Relaxation rate of a facilitated spin chain with additive rates

In equilibrium the sites of an infinite chain independently hold 0 or 1, with probabilities 1/2 and 1/2. Site i is redrawn at a rate equal to the number of the sets {i − 2, i + 2}, {i − 1, i + 1} and {i + 1, i + 2} that hold only 1's. Bound the generator's gap Δ.

All bounds are rounded outwards (lower ones down, upper ones up). The percentage width comes from the printed bounds, as does the percentage after “at least”, which is rounded down.

Minus the generator is H = Σhᵢ, where hᵢ = g(1 − average over site i), and the rate g depends on the context, which is written with a dot for that site. A site with 11 on its right is always mobile, so that string can spread to free any site, and only constants are invariant.

On 2 free sites (in parentheses) between fixed ones, the slowest blocks of H are
00(00,01,10,11)11 (and 1 more with this spectrum): [[1,−1,0,0], [−1,2,0,−1], [0,0,2,−2], [0,−1,−2,3]]/2, characteristic polynomial x(4x³ − 16x² + 17x − 4), eigenvalues 0, 0.329, 1.26, 2.41
00(01,10,11)10: [[1,0,−1], [0,1,−1], [−1,−1,2]]/2, eigenvalues 0, 1/2, 3/2
01(00,01,10,11)01 (and 1 more with this spectrum): [[1,−1,0,0], [−1,2,0,−1], [0,0,1,−1], [0,−1,−1,2]]/2, characteristic polynomial x(x − 1)(2x² − 4x + 1), eigenvalues 0, (2 − √2)/2, 1, (2 + √2)/2
01(00,01,10,11)11: [[2,−2,0,0], [−2,4,0,−2], [0,0,3,−3], [0,−2,−3,5]]/2, characteristic polynomial x(x − 4)(2x² − 6x + 3), eigenvalues 0, (3 − √3)/2, (3 + √3)/2, 4
11(00,01,10,11)10: [[1,0,−1,0], [0,3,0,−3], [−1,0,2,−1], [0,−3,−1,4]]/2, characteristic polynomial x(2x³ − 10x² + 12x − 3), eigenvalues 0, 0.340, 1.32, 3.34

On 3 free sites, the slowest blocks of H are
00(000,001,010,011,100,101,110,111)11: [[1,−1,0,0,0,0,0,0], [−1,2,0,−1,0,0,0,0], [0,0,2,−2,0,0,0,0], [0,−1,−2,4,0,0,0,−1], [0,0,0,0,2,−2,0,0], [0,0,0,0,−2,4,0,−2], [0,0,0,0,0,0,3,−3], [0,0,0,−1,0,−2,−3,6]]/2, characteristic polynomial x(16x⁷ − 192x⁶ + 876x⁵ − 1936x⁴ + 2181x³ − 1218x² + 302x − 24), eigenvalues 0, 0.145, 0.408, 0.712, 1.27, …
01(010,011,100,101,110,111)01: [[1,0,0,0,−1,0], [0,2,0,0,0,−2], [0,0,1,−1,0,0], [0,0,−1,2,0,−1], [−1,0,0,0,2,−1], [0,−2,0,−1,−1,4]]/2, characteristic polynomial x(4x² − 6x + 1)(4x³ − 18x² + 21x − 6), eigenvalues 0, (3 − √5)/4, 0.427, 1.24, (3 + √5)/4, …
11(001,010,011,100,101,110,111)01: [[1,0,0,0,−1,0,0], [0,1,0,0,0,−1,0], [0,0,3,0,0,0,−3], [0,0,0,1,−1,0,0], [−1,0,0,−1,3,0,−1], [0,−1,0,0,0,2,−1], [0,0,−3,0,−1,−1,5]]/2, characteristic polynomial x(2x − 1)(32x⁵ − 240x⁴ + 592x³ − 584x² + 210x − 21), eigenvalues 0, 0.161, 0.448, 1/2, 1.32, …

Upper bounds. A test function Σₓe^(ikx)uₓ gives Δ ≤ f/S, its Dirichlet form over its variance, per site. Below, [w] is 1 where the string w occurs and 0 elsewhere. For u = [000000] at k = 0, f sums probability × rate × |change|² over one direction of each move that contributes: 00000(1→0)11 1/256 × 1/2 × 1. S is the Fourier sum of the covariances at all distances. The best few distinct bounds from each length of string, with k the best multiple of π/2 or π/3 for each u:
u | mean | covariance at distance 0, 1, … | k | S | f | Δ ≤
[0] | 1/2 | 1/4 | 0 | 1/4 | 3/16 | 3/4
[00] | 1/4 | 3/16, 1/16 | 0 | 5/16 | 1/8 | 2/5
[10] | 1/4 | 3/16, −1/16 | π | 5/16 | 3/16 | 3/5
[000] | 1/8 | 7/64, 3/64, 1/64 | 0 | 15/64 | 1/32 | 2/15
[100] | 1/8 | 7/64, −1/64, −1/64 | π/2 | 9/64 | 1/16 | 4/9
[0000] | 1/16 | 15/256, 7/256, 3/256, 1/256 | 0 | 37/256 | 1/128 | 2/37
[00000] | 1/32 | 31/1024, 15/1024, 7/1024, 3/1024, … | 0 | 83/1024 | 1/256 | 4/83
[000000] | 1/64 | 63/4096, 31/4096, 15/4096, 7/4096, … | 0 | 177/4096 | 1/512 | 8/177
Optimizing u on 2, 3, 7, 9 sites (2, 4, 64, 256 parameters, 0.3 s) gives Δ ≤ 0.399, 0.115, 0.0303, 0.0252 at k = 0.

Lower bounds. Let εₘ be the least nonzero level of m consecutive terms with the worst fixed boundary. Terms more than 2 apart commute, so their products are ≥ 0, and ‖h‖ ≤ 3. Squaring the block and adding its translates, as Knabe did, then gives Δ ≥ (mεₘ − 2² × 3)/(m − 2), which no length below makes positive. More flexibly, a semidefinite program makes Σᵢⱼhᵢhⱼ/(m − |i − j|) − γΣhᵢ/m + Y⊗1 − 1⊗Y ≥ 0 on the block, where Y acts on the excited states of m − 1 terms, within each class of strings that they connect. Over all translates Y cancels and only distant products are missing, so H² ≥ γH and Δ ≥ γ.
m | largest matrix | εₘ ≥ | that boundary | unknowns in Y | γ | seconds
3 | 8 | 0.1445 | 00…11 | 56 | fails (≈ −0.56) | 0.05
4 | 16 | 0.0875 | 00…11 | 279 | fails (≈ −0.19) | 0.1
5 | 32 | 0.0614 | 00…11 | 1268 | fails (≈ −0.019) | 0.9
6 | 64 | 0.0476 | 00…11 | 5420 | 0.00150 | 27
7 | 128 | 0.0391 | 00…11 | – | not run | 0.1
8 | 256 | 0.0335 | 00…11 | – | not run | 0.4

What mattered at m = 6. Each version of that inequality is limited by a worst block state (uncertified), whose products at distance 0, 1, … add up to about the best γ, in units of its energy. With Y = 0 it has 11, 2, 34, 32, 5, 16% of its energy on successive terms, whereas Y forces equal shares.
version | % of its energy in the leading contexts | products by distance | γ
Y = 0 | 10·11: 34, 01·11: 26, 10·01: 14, 01·10: 10, the rest: 16 | 1.698, −0.710, −1.482, 0.141, 0.019, 0.003 | none
no products beyond distance 2 | 00·11: 30, 10·11: 14, 01·11: 13, 10·01: 13, the rest: 30 | 1.414, −0.668, −0.992 | none
full | 00·11: 70, 10·01: 6, 01·11: 5, 11·10: 4, the rest: 15 | 1.1673, −0.6123, −0.6824, 0.1069, 0.0171, 0.0049 | 0.00150

So 0.00150 ≤ Δ ≤ 0.0252, a width of 94% of the upper bound. The level ε₈ exceeds Δ by at least 32%.